Sharing the kinetic energy among the terms of the potential −2/√r + 10r³ + r⁶

In the continuum in three dimensions, H = −∇² + V(r) (ħ = 1, mass ½), with V(r) = −2/√r + 10r³ + r⁶. Bound the lowest level E for ℓ = 1, ℓ = 3 and ℓ = 5 by splitting H into three one-term problems. Errors, in brackets, are relative to the kinetic energy.

Bounds are rounded outwards (lower ones down, upper ones up), and the scaled levels ε are rounded down. Errors come from the printed numbers.

Give each term a share x of T = −∇². The lowest level of a sum is at least the sum of the lowest levels, which by scaling are 2^(4/3) ε/x^(1/3) for −2/√r, 10^(2/5) x^(3/5) ε for 10r³ and x^(3/4) ε for r⁶. Each ε is the level for coefficients of unit size. It depends on λ, where the centrifugal term is (λ² − ¼)/r². Validated node counts bound ε from below. The best shares make ⟨T⟩ equal in the pieces' own ground states. Next, λ²/r² can have its own shares y, so that a piece's kinetic part is proportional to x(−d²/dr² − 1/(4r²)) + yλ²/r², and its own λ is λ√(y/x). The best y make the pieces agree on ⟨1/r²⟩ too. Moments are uncertified, as is a piece's slack, which is its energy in the true state minus its lowest level. Errors are measured from the middle of the true level's interval.

For ℓ = 1, λ = 1.5, and the true level has 13.77183 < E < 13.77184, ⟨T⟩ ≈ 10.3 and ⟨1/r²⟩ ≈ 2.63. With ε = −0.286611, 6.19185 and 8.46549, equal shares give −1.04 + 8.05 + 3.71, or E ≥ 10.7 (30%), and ⟨T⟩ ≈ 1.04, 14.5 and 8.36. Shares 0.06, 0.792 and 0.148 give −1.8448 + 13.5225 + 2.0200, or E ≥ 13.697 (0.73%), with ⟨T⟩ ≈ 10.2, 10.2 and 10.2, and ⟨1/r²⟩ ≈ 3.22, 2.63 and 2.43. With both kinds of share:
term | x | y | own λ | ε | level | ⟨1/r²⟩ | share of slack
−2/√r | 0.026 | 0.083 | 2.6801 | −0.213369 | −1.8149 | 2.63 | 39%
10r³ | 0.794 | 0.788 | 1.4943 | 6.17561 | 13.5074 | 2.63 | 9%
r⁶ | 0.18 | 0.129 | 1.2698 | 7.44349 | 2.0570 | 2.63 | 52%
This sums to E ≥ 13.749 (0.22%), so y removes 69% of the error. The radial function r exp(−½(r/b)²) has ⟨H⟩ ≈ 2.5/b² − 1.70461/√b + 45.1352b³ + 39.375b⁶. At b = 0.492 that is 10.3278 − 2.4302 + 5.3754 + 0.5585, so E ≤ 13.832 (0.58%). The radial function r exp(−½(r/b)^2.3) has ⟨H⟩ ≈ 3.281106/b² − 1.808388/√b + 29.8657b³ + 16.0067b⁶. At b = 0.565 that is 10.27835 − 2.40584 + 5.38664 + 0.52071, so E ≤ 13.7799 (0.078%).

For ℓ = 3, λ = 3.5, and the true level has 30.60153 < E < 30.60154, ⟨T⟩ ≈ 20.7 and ⟨1/r²⟩ ≈ 1.27. With ε = −0.184006, 12.2734 and 18.9027, equal shares give −0.67 + 15.95 + 8.29, or E ≥ 23.5 (34%), and ⟨T⟩ ≈ 0.669, 28.7 and 18.7. Shares 0.0254, 0.7546 and 0.22 give −1.5773 + 26.0372 + 6.0721, or E ≥ 30.532 (0.34%), with ⟨T⟩ ≈ 20.7, 20.7 and 20.7, and ⟨1/r²⟩ ≈ 1.44, 1.28 and 1.22. With both kinds of share:
term | x | y | own λ | ε | level | ⟨1/r²⟩
−2/√r | 0.0087 | 0.0304 | 6.5425 | −0.127231 | −1.5588 | 1.28
10r³ | 0.7113 | 0.7656 | 3.6311 | 12.6939 | 25.9912 | 1.27
r⁶ | 0.28 | 0.204 | 2.9875 | 15.9813 | 6.1515 | 1.28
This sums to E ≥ 30.583 (0.090%), so y removes 73% of the error. The radial function r³ exp(−½(r/b)^2.3) has ⟨H⟩ ≈ 6.29437/b² − 1.54116/√b + 62.15245b³ + 55.5878b⁶. At b = 0.551 that is 20.73238 − 2.07621 + 10.39712 + 1.55557, so E ≤ 30.6089 (0.036%).

For ℓ = 5, λ = 5.5, and the true level has 49.36726 < E < 49.36727, ⟨T⟩ ≈ 32.8 and ⟨1/r²⟩ ≈ 0.893. With ε = −0.141309, 18.9161 and 31.7192, equal shares give −0.51 + 24.58 + 13.91, or E ≥ 37.9 (35%), and ⟨T⟩ ≈ 0.514, 44.2 and 31.3. Shares 0.0148, 0.7072 and 0.278 give −1.4503 + 38.5973 + 12.1438, or E ≥ 49.290 (0.24%), with ⟨T⟩ ≈ 32.7, 32.7 and 32.8, and ⟨1/r²⟩ ≈ 0.971, 0.901 and 0.868. With both kinds of share:
term | x | y | own λ | ε | level | ⟨1/r²⟩
−2/√r | 0.0046 | 0.0168 | 10.511 | −0.0948128 | −1.4366 | 0.890
10r³ | 0.6454 | 0.7192 | 5.8059 | 19.9716 | 38.5754 | 0.893
r⁶ | 0.35 | 0.264 | 4.7767 | 26.8374 | 12.2121 | 0.893
This sums to E ≥ 49.350 (0.053%), so y removes 78% of the error. The radial function r⁵ exp(−½(r/b)^2.4) has ⟨H⟩ ≈ 10.51641/b² − 1.44117/√b + 84.9448b³ + 93.07476b⁶. At b = 0.566 that is 32.82726 − 1.91561 + 15.40232 + 3.06006, so E ≤ 49.3741 (0.021%).